H₄³⁺ as an irregular planar cluster, lowest π state: a two-sided bound from Temple's inequality, with the next level bounded by Sturmians

An electron moves around these fixed nuclei, with positions (x, y, z) in bohr:
  1: charge 1 at (0.1, 0.5, 0)
  2: charge 1 at (0.1, −0.6, 0)
  3: charge 1 at (−1.2, 0, 0)
  4: charge 1 at (1, 0.1, 0)
E is the lowest level that is odd in z. In atomic units, without the constant repulsion between the nuclei, H = −∇²/2 + V, where V is the sum over the nuclei of −(charge)/(distance from the nucleus). The lowest such state is χ = z times a positive function, as it has no nodes beyond those that its symmetry forces. Since ∇²χ = 0, ∇²(χf) = χΔf, where Δf = ∇²f + 2∇χ·∇f/χ.
A variational calculation with many Gaussians gives E ≈ −1.4689 (computed). It guides the search, but the proof does not rely on it. The task is to bound E from both sides, without a basis set. Proved bounds are rounded outwards at each step, and the window comes from the printed bounds.

Let E₁ be the next level among states that are odd in z, as the lowest one is. On these states (H − E)(H − E₁) ≥ 0, as no level lies between. For a trial state with mean ⟨H⟩ < E₁ and variance σ² = ⟨H²⟩ − ⟨H⟩², that gives
  ⟨H⟩ − σ²/(E₁ − ⟨H⟩) ≤ E ≤ ⟨H⟩ (Temple's inequality).
E₁ may be replaced by a proved lower bound that is still above ⟨H⟩, but not by a variational estimate, which is too high. So first bound E₁ from below.

Let T = (k² − ∇²)/2. By the Birman–Schwinger principle, H has as many levels below −k²/2 as −kT⁻¹V has eigenvalues above k. For one nucleus of charge Z, that operator's eigenvalues are Z/n, and its eigenfunctions are the Sturmians of shell n, which are hydrogen-like orbitals that all have the exponent k. Keep the shells n ≤ N on each nucleus, and raise its other eigenvalues to Z/(N + 1). In the inner product ⟨f|T|g⟩, that gives
  −kT⁻¹V ≤ C + F,
where the number C is the sum of Z/(N + 1) over the nuclei, and F is the sum of Z(1/n − 1/(N + 1)) times the projection on each shell that is kept. F has finite rank, so its eigenvalues are those of a small matrix of the Sturmians' overlaps. These are polynomials times exponentials, such as (1 + kR) exp(−kR) for two 1s Sturmians a distance R apart. If C plus F's second largest eigenvalue on these states is at most k, then E₁ ≥ −k²/2. Here are the smallest such k, rounded up, as shells are added:
  N | size of the matrix | C | k | F's two largest eigenvalues | −k²/2, rounded down
  2 | 4 | 1.333 | 1.46 | 0.467, 0.117 | −1.07
  3 | 16 | 1.000 | 1.35 | 0.796, 0.346 | −0.92
At k = 1.35, the condition was verified in interval arithmetic, which proves E₁ ≥ −0.92.

Terms that are alike share a coefficient, and are written as sums:
  Σ is over all the nuclei
  Σ_D is over nucleus 4
  Σ_K is over the pair (1, 4), 0.98 apart
  Σ_L is over the pair (1, 2), 1.1 apart
  Σ_M is over the pair (2, 4), 1.1 apart
  Σ_N is over the pair (1, 3), 1.4 apart
  Σ_O is over the pair (2, 3), 1.4 apart
  Σ_T is over the triple (1, 2, 4)
Inside a sum, a, b and d are the electron's distances from the first, second and third nucleus. So |∇a| = 1 and Δa = 4/a, and c = ∇a·∇b is the cosine of the angle between the directions to the two nuclei. Also r² = x² + y² + z².

Now take ψ = χP, with P a combination of Slater-like functions, so that Hψ = χ(VP − ΔP/2). The variance is the mean square of Hψ/ψ − ⟨H⟩, the deviation of the local energy. The tables of regions show where that is large, but do not steer the search. Each round scans a fixed list of functions, with exponents and constants sized from the variational calculation, skipping any that are nearly combinations of those in use. Of the candidates that do not raise ⟨H⟩ too far, it keeps the one that gives the least σ². The others shown are sampled afterwards, favouring a low σ² or ⟨H⟩ but leaving out near-ties with the one kept. These rounds are only computed, and the last state is then treated rigorously.

Using the computed E, draw an exponent at random near 0.9√(−2E), and round it. Start with equal orbitals on all the nuclei, P = Σ(exp(−1.6a)).
Then ⟨H⟩ ≈ −1.44 and σ² ≈ 0.12. Temple's correction is about 0.12/0.52 ≈ 0.23.

Round 1. The variance comes from these regions:
  region | probability | share of σ² | mean deviation there
  within 0.3 of nucleus 1 | under 0.5% | 5% | 2.5
  within 0.3 of nucleus 2 | under 0.5% | 6% | 2.9
  within 0.3 of nucleus 3 | under 0.5% | 11% | 5
  within 0.3 of nucleus 4 | under 0.5% | 8% | 3.3
  in between | 97% | 70% | −0.01
  over 3 from every nucleus | 3% | under 0.5% | −0.008
Some of the candidates have these Laplacians:
  f = Σ_N(a² exp(−1.6b)), Δf = Σ_N((10 − 6.4a²/b + 2.56a² − 6.4ac) exp(−1.6b)).
  f = exp(−1.6√(5 + r²)), Δf = (2.56r²/(5 + r²) + 1.6r²/((5 + r²)√(5 + r²)) − 8/√(5 + r²)) exp(−1.6√(5 + r²)).
  f = Σ_L(exp(−0.8a − 0.8b)), Δf = Σ_L((−3.2/a − 3.2/b + 1.28(1 + c)) exp(−0.8a − 0.8b)).
  f = Σ_L(a exp(−1.6b)), Δf = Σ_L((4/a − 6.4a/b + 2.56a − 3.2c) exp(−1.6b)).
With the coefficients that minimize σ² for each of the 90 candidates, the results include:
  function | its coefficient | ⟨H⟩ | σ²
  Σ_T(exp(−0.54a − 0.54b − 0.54d)) | 8.4 | −1.449 | 0.0397
  Σ_N(a² exp(−1.6b)) | −0.038 | −1.447 | 0.114
  exp(−1.6√(5 + r²)) | 21 | −1.445 | 0.0368
  Σ_L(exp(−0.8a − 0.8b)) | 4.6 | −1.462 | 0.0425
  Σ_L(a exp(−1.6b)) | 0.31 | −1.444 | 0.105
Keep exp(−1.6√(5 + r²)). Rounded, P = Σ(exp(−1.6a)) + 20 exp(−1.6√(5 + r²)).
Then ⟨H⟩ ≈ −1.445 and σ² ≈ 0.037. Temple's correction is about 0.037/0.53 ≈ 0.070.

Round 2. The variance comes from these regions:
  region | probability | share of σ² | mean deviation there
  within 0.3 of nucleus 1 | under 0.5% | 1% | 0.6
  within 0.3 of nucleus 2 | under 0.5% | 1% | 0.9
  within 0.3 of nucleus 3 | under 0.5% | 5% | 2.5
  within 0.3 of nucleus 4 | under 0.5% | 3% | 1.4
  in between | 94% | 87% | −0.01
  over 3 from every nucleus | 6% | 3% | 0.15
Some of the candidates have these Laplacians:
  f = Σ_L(exp(−1.6a)/(2 + b)), Δf = Σ_L((−6.4/(a(2 + b)) + 2.56/(2 + b) − 4/(b(2 + b)²) + 3.2c/(2 + b)² + 2/(2 + b)³) exp(−1.6a)).
  f = Σ_K(exp(−1.28a − 0.32b)), Δf = Σ_K((−5.12/a − 1.28/b + 0.1024(17 + 8c)) exp(−1.28a − 0.32b)).
  f = Σ_D(a² exp(−1.6a)), Δf = Σ_D((10 − 12.8a + 2.56a²) exp(−1.6a)).
With the coefficients that minimize σ² for each of the 89 candidates, the results include:
  function | its coefficient | ⟨H⟩ | σ²
  Σ_L(exp(−0.8a − 0.8b)) | 4.3 | −1.462 | 0.0152
  Σ_L(exp(−1.6a)/(2 + b)) | 2.5 | −1.450 | 0.0302
  Σ_K(exp(−1.28a − 0.32b)) | 1.1 | −1.450 | 0.0310
  Σ_D(a² exp(−1.6a)) | −0.26 | −1.450 | 0.0337
Keep Σ_L(exp(−0.8a − 0.8b)). Rounded, P = Σ(exp(−1.6a)) + 20 exp(−1.6√(5 + r²)) + 4 Σ_L(exp(−0.8a − 0.8b)).
Then ⟨H⟩ ≈ −1.462 and σ² ≈ 0.015. Temple's correction is about 0.015/0.54 ≈ 0.028.

Round 3. The variance comes from these regions:
  region | probability | share of σ² | mean deviation there
  within 0.3 of nucleus 1 | under 0.5% | 8% | 1.3
  within 0.3 of nucleus 2 | under 0.5% | 11% | 1.5
  within 0.3 of nucleus 3 | under 0.5% | 2% | 1.0
  over 3 from every nucleus | 4% | 4% | 0.12
  elsewhere | 96% | 75% | −0.01
Some of the candidates have these Laplacians:
  f = Σ_L(ab exp(−2a − 2b)), Δf = Σ_L((4a/b + 4b/a − 12a − 12b + 2c + 8ab − 4ac − 4bc + 8abc) exp(−2a − 2b)).
  f = Σ_O(ab exp(−1.5a − 1.5b)), Δf = Σ_O((4a/b + 4b/a − 9a − 9b + 2c + 4.5ab − 3ac − 3bc + 4.5abc) exp(−1.5a − 1.5b)).
  f = Σ_K(ab exp(−0.8a − 0.8b)), Δf = Σ_K((4a/b + 4b/a − 1.6a(3 + c) − 1.6b(3 + c) + 2c + 1.28ab(1 + c)) exp(−0.8a − 0.8b)).
  f = x exp(−1.6√(2 + r²))/(2 + r²), Δf = (−11.2x/((2 + r²)√(2 + r²)) − 14x/(2 + r²)² + 2.56r²x/(2 + r²)² + 8r²x/((2 + r²)²√(2 + r²)) + 8r²x/(2 + r²)³) exp(−1.6√(2 + r²)).
  f = Σ_L(exp(−1.5a − 1.5b)), Δf = Σ_L((−6/a − 6/b + 4.5 + 4.5c) exp(−1.5a − 1.5b)).
  f = Σ_M(a² exp(−1.6b)), Δf = Σ_M((10 − 6.4a²/b + 2.56a² − 6.4ac) exp(−1.6b)).
With the coefficients that minimize σ² for each of the 88 candidates, the results include:
  function | its coefficient | ⟨H⟩ | σ²
  Σ_L(ab exp(−2a − 2b)) | 12 | −1.4644 | 0.00849
  Σ_O(ab exp(−1.5a − 1.5b)) | 5.1 | −1.4642 | 0.0100
  Σ_K(ab exp(−0.8a − 0.8b)) | −0.56 | −1.4643 | 0.0116
  x exp(−1.6√(2 + r²))/(2 + r²) | no gain (meaning under about 1%)
  Σ_L(exp(−1.5a − 1.5b)) | −5.6 | −1.4662 | 0.00945
  Σ_M(a² exp(−1.6b)) | −0.10 | −1.4623 | 0.0143
Keep Σ_L(ab exp(−2a − 2b)). Rounded, P = Σ(exp(−1.6a)) + 20 exp(−1.6√(5 + r²)) + 3 Σ_L(exp(−0.8a − 0.8b)) + 10 Σ_L(ab exp(−2a − 2b)).
Then ⟨H⟩ ≈ −1.464 and σ² ≈ 0.0087. Temple's correction is about 0.0087/0.54 ≈ 0.016.

Round 4. The variance comes from these regions:
  region | probability | share of σ² | mean deviation there
  within 0.3 of nucleus 2 | under 0.5% | 1% | 0.33
  within 0.3 of nucleus 3 | under 0.5% | 4% | 1.1
  within 0.3 of nucleus 4 | under 0.5% | 1% | 0.07
  over 3 from every nucleus | 4% | 8% | 0.13
  elsewhere | 96% | 86% | −0.01
Some of the candidates have these Laplacians:
  f = Σ_O((a² − b²) exp(−4a)), Δf = Σ_O((−32a + 16b²/a + 16a² − 16b² + 16bc) exp(−4a)).
  f = Σ_N((a + b)² exp(−0.8a − 0.8b)), Δf = Σ_N((8(a + b)/a − 3.2(a + b)²/a + 8(a + b)/b − 3.2(a + b)²/b + 4(1 + c) − 6.4(1 + c)(a + b) + 1.28(1 + c)(a + b)²) exp(−0.8a − 0.8b)).
  f = x² exp(−1.6√(5 + r²))/(5 + r²), Δf = (2/(5 + r²) − 14.4x²/((5 + r²)√(5 + r²)) − 18x²/(5 + r²)² + 2.56r²x²/(5 + r²)² + 8r²x²/((5 + r²)²√(5 + r²)) + 8r²x²/(5 + r²)³) exp(−1.6√(5 + r²)).
  f = Σ_L((a + b)² exp(−0.8a − 0.8b)), Δf = Σ_L((8(a + b)/a − 3.2(a + b)²/a + 8(a + b)/b − 3.2(a + b)²/b + 4(1 + c) − 6.4(1 + c)(a + b) + 1.28(1 + c)(a + b)²) exp(−0.8a − 0.8b)).
With the coefficients that minimize σ² for each of the 87 candidates, the results include:
  function | its coefficient | ⟨H⟩ | σ²
  Σ_O((a² − b²) exp(−4a)) | 0.079 | −1.4647 | 0.00829
  Σ_N((a + b)² exp(−0.8a − 0.8b)) | −0.10 | −1.4667 | 0.00592
  x² exp(−1.6√(5 + r²))/(5 + r²) | no gain
  Σ_L((a + b)² exp(−0.8a − 0.8b)) | −0.15 | −1.4675 | 0.00521
Keep Σ_L((a + b)² exp(−0.8a − 0.8b)). Rounded, P = Σ(exp(−1.6a)) + 36 exp(−1.6√(5 + r²)) + 2 Σ_L(exp(−0.8a − 0.8b)) + 10 Σ_L(ab exp(−2a − 2b)) − 0.15 Σ_L((a + b)² exp(−0.8a − 0.8b)).
Then ⟨H⟩ ≈ −1.4673 and σ² ≈ 0.0053. Temple's correction is about 0.0053/0.55 ≈ 0.0096.

Round 5. The variance comes from these regions:
  region | probability | share of σ² | mean deviation there
  within 0.3 of nucleus 1 | under 0.5% | 2% | −0.27
  within 0.3 of nucleus 2 | under 0.5% | 1% | −0.07
  within 0.3 of nucleus 3 | under 0.5% | 6% | 1.1
  within 0.3 of nucleus 4 | under 0.5% | 1% | 0.07
  in between | 97% | 85% | within ±0.005
  over 3 from every nucleus | 3% | 5% | −0.05
Some of the candidates have these Laplacians:
  f = Σ_O((b² − a²) exp(−3b)), Δf = Σ_O((12a²/b − 24b − 9a² + 12ac + 9b²) exp(−3b)).
  f = Σ_M((a + b) exp(−0.8a − 0.8b)), Δf = Σ_M((4/a − 3.2(a + b)/a + 4/b − 3.2(a + b)/b − 3.2(1 + c) + 1.28(1 + c)(a + b)) exp(−0.8a − 0.8b)).
  f = Σ_L(exp(−1.6b)/(5 + a)), Δf = Σ_L((−6.4/(b(5 + a)) + 2.56/(5 + a) − 4/(a(5 + a)²) + 3.2c/(5 + a)² + 2/(5 + a)³) exp(−1.6b)).
  f = Σ_K(exp(−0.8a − 0.8b)), Δf = Σ_K((−3.2/a − 3.2/b + 1.28(1 + c)) exp(−0.8a − 0.8b)).
  f = x² exp(−3√(2 + r²)), Δf = (2 + 9r²x²/(2 + r²) + 3r²x²/((2 + r²)√(2 + r²)) − 27x²/√(2 + r²)) exp(−3√(2 + r²)).
  f = Σ_M(a exp(−1.6b)), Δf = Σ_M((4/a − 6.4a/b + 2.56a − 3.2c) exp(−1.6b)).
With the coefficients that minimize σ² for each of the 86 candidates, the results include:
  function | its coefficient | ⟨H⟩ | σ²
  Σ_O((b² − a²) exp(−3b)) | 0.14 | −1.4677 | 0.00400
  Σ_M((a + b) exp(−0.8a − 0.8b)) | no gain
  Σ_L(exp(−1.6b)/(5 + a)) | −1.9 | −1.4677 | 0.00475
  Σ_K(exp(−0.8a − 0.8b)) | 0.93 | −1.4678 | 0.00410
  x² exp(−3√(2 + r²)) | 30 | −1.4678 | 0.00345
  Σ_M(a exp(−1.6b)) | 0.13 | −1.4677 | 0.00501
Keep x² exp(−3√(2 + r²)). Rounded, P = Σ(exp(−1.6a)) + 40 exp(−1.6√(5 + r²)) + 4 Σ_L(exp(−0.8a − 0.8b)) + 13 Σ_L(ab exp(−2a − 2b)) − 0.17 Σ_L((a + b)² exp(−0.8a − 0.8b)) + 30x² exp(−3√(2 + r²)).
Then ⟨H⟩ ≈ −1.4678 and σ² ≈ 0.0035. Temple's correction is about 0.0035/0.55 ≈ 0.0064.
One more round still finds a gain, but only five rounds were planned, so stop here.

For the last state kept, integration with interval arithmetic on boxes, with separate bounds at the nuclei and far away, gives −1.46838 ≤ ⟨H⟩ ≤ −1.46731 and σ² ≤ 0.00359. Temple's correction is at most 0.00359/0.547 ≤ 0.00657, which proves −1.47495 ≤ E ≤ −1.46731, a window of 0.0076.